A sum of squares for two coupled anharmonic coordinates

(a) A particle in two dimensions has H = −∇² + V with V = x⁴/4 − x²y²/2 + y⁴/2 + 4y² (ħ²/2m = 1). E₀ is its lowest energy. Enclose E₀ between a sum of squares and a Gaussian.
(b) As in (a), with V = x⁴ − x²y²/2 + y⁴/2 + 4y².
(c) As in (a), with V = 4x⁴ − x²y²/2 + y⁴/2 + 4y².

Bounds are rounded outwards (lower ones down, upper ones up). Gaps and percentages come from the rounded numbers as printed.

(a) For any real vector field W, H = ΣAᵢ†Aᵢ + U with Aᵢ = ∂ᵢ + Wᵢ and U = V + div W − |W|². So E₀ ≥ min U.

W = (2x/3, 2y/3) has div W = 4/3 and |W|² = 4x²/9 + 4y²/9, so
  U = x⁴/4 − x²y²/2 + y⁴/2 − 4x²/9 + 32y²/9 + 4/3
    = (1/4)(x² − y² − 8/9)² + (1/4)(y² + 2/9)² + 3y² + 91/81
and E₀ ≥ 91/81 > 1.12.

W = (x/2, 2y) has div W = 5/2 and |W|² = x²/4 + 4y², so
  U = x⁴/4 − x²y²/2 + y⁴/2 − x²/4 + 5/2
    = (1/4)(x² − y² − 1/2)² + (1/4)(y² − 1/2)² + 19/8
and E₀ ≥ 19/8 > 2.37.

Upper bound. Let ψ² be Gaussian with variances (α, β) and mean 0, so that its kinetic energy is 1/(4α) + 1/(4β). Here ⟨V⟩ = 3α²/4 − αβ/2 + 3β²/2 + 4β. With α = 1/2 and β = 1/4, E₀ ≤ (1/2 + 1) + (3/16 − 1/16 + 3/32 + 1) = 87/32 < 2.72.

So 2.37 ≤ E₀ ≤ 2.72, a gap of 13% of the zero-point energy. Numerically (uncertified) E₀ ≈ 2.682. On the same scale the lower bounds 1.12 and 2.37 miss it by 58% and 12%, and the upper by 1.4%.

(b) W = (4x/3, 4y/3) has div W = 8/3 and |W|² = 16x²/9 + 16y²/9, so
  U = x⁴ − x²y²/2 + y⁴/2 − 16x²/9 + 20y²/9 + 8/3
    = (x² − y²/4 − 8/9)² + (7/16)(y² − 16/63)² + 2y² + 1048/567
and E₀ ≥ 1048/567 > 1.848.

W = (x, 2y) has div W = 3 and |W|² = x² + 4y², so
  U = x⁴ − x²y²/2 + y⁴/2 − x² + 3
    = (x² − y²/4 − 1/2)² + (7/16)(y² − 2/7)² + 19/7
and E₀ ≥ 19/7 > 2.714.

Upper bound. Here ⟨V⟩ = 3α² − αβ/2 + 3β²/2 + 4β. With α = 1/3 and β = 1/4, E₀ ≤ (3/4 + 1) + (1/3 − 1/24 + 3/32 + 1) = 301/96 < 3.136.

So 2.714 ≤ E₀ ≤ 3.136, a gap of 14% of the zero-point energy. Numerically (uncertified) E₀ ≈ 3.1026. On the same scale the lower bounds 1.848 and 2.714 miss it by 40% and 13%, and the upper by 1.1%.

(c) W = (2x, 2y) has div W = 4 and |W|² = 4x² + 4y², so
  U = 4x⁴ − x²y²/2 + y⁴/2 − 4x² + 4
    = 4(x² − y²/16 − 1/2)² + (31/64)(y² − 8/31)² + 92/31
and E₀ ≥ 92/31 > 2.967.

W = (3x/2, 2y) has div W = 7/2 and |W|² = 9x²/4 + 4y², so
  U = 4x⁴ − x²y²/2 + y⁴/2 − 9x²/4 + 7/2
    = 4(x² − y²/16 − 9/32)² + (31/64)(y² − 9/62)² + 787/248
and E₀ ≥ 787/248 > 3.173.

Upper bound. Here ⟨V⟩ = 12α² − αβ/2 + 3β²/2 + 4β. With α = 1/4 and β = 1/4, E₀ ≤ (1 + 1) + (3/4 − 1/32 + 3/32 + 1) = 61/16 < 3.813.

So 3.173 ≤ E₀ ≤ 3.813, a gap of 17% of the zero-point energy. Numerically (uncertified) E₀ ≈ 3.7418. On the same scale the lower bounds 2.967 and 3.173 miss it by 21% and 15%, and the upper by 1.9%.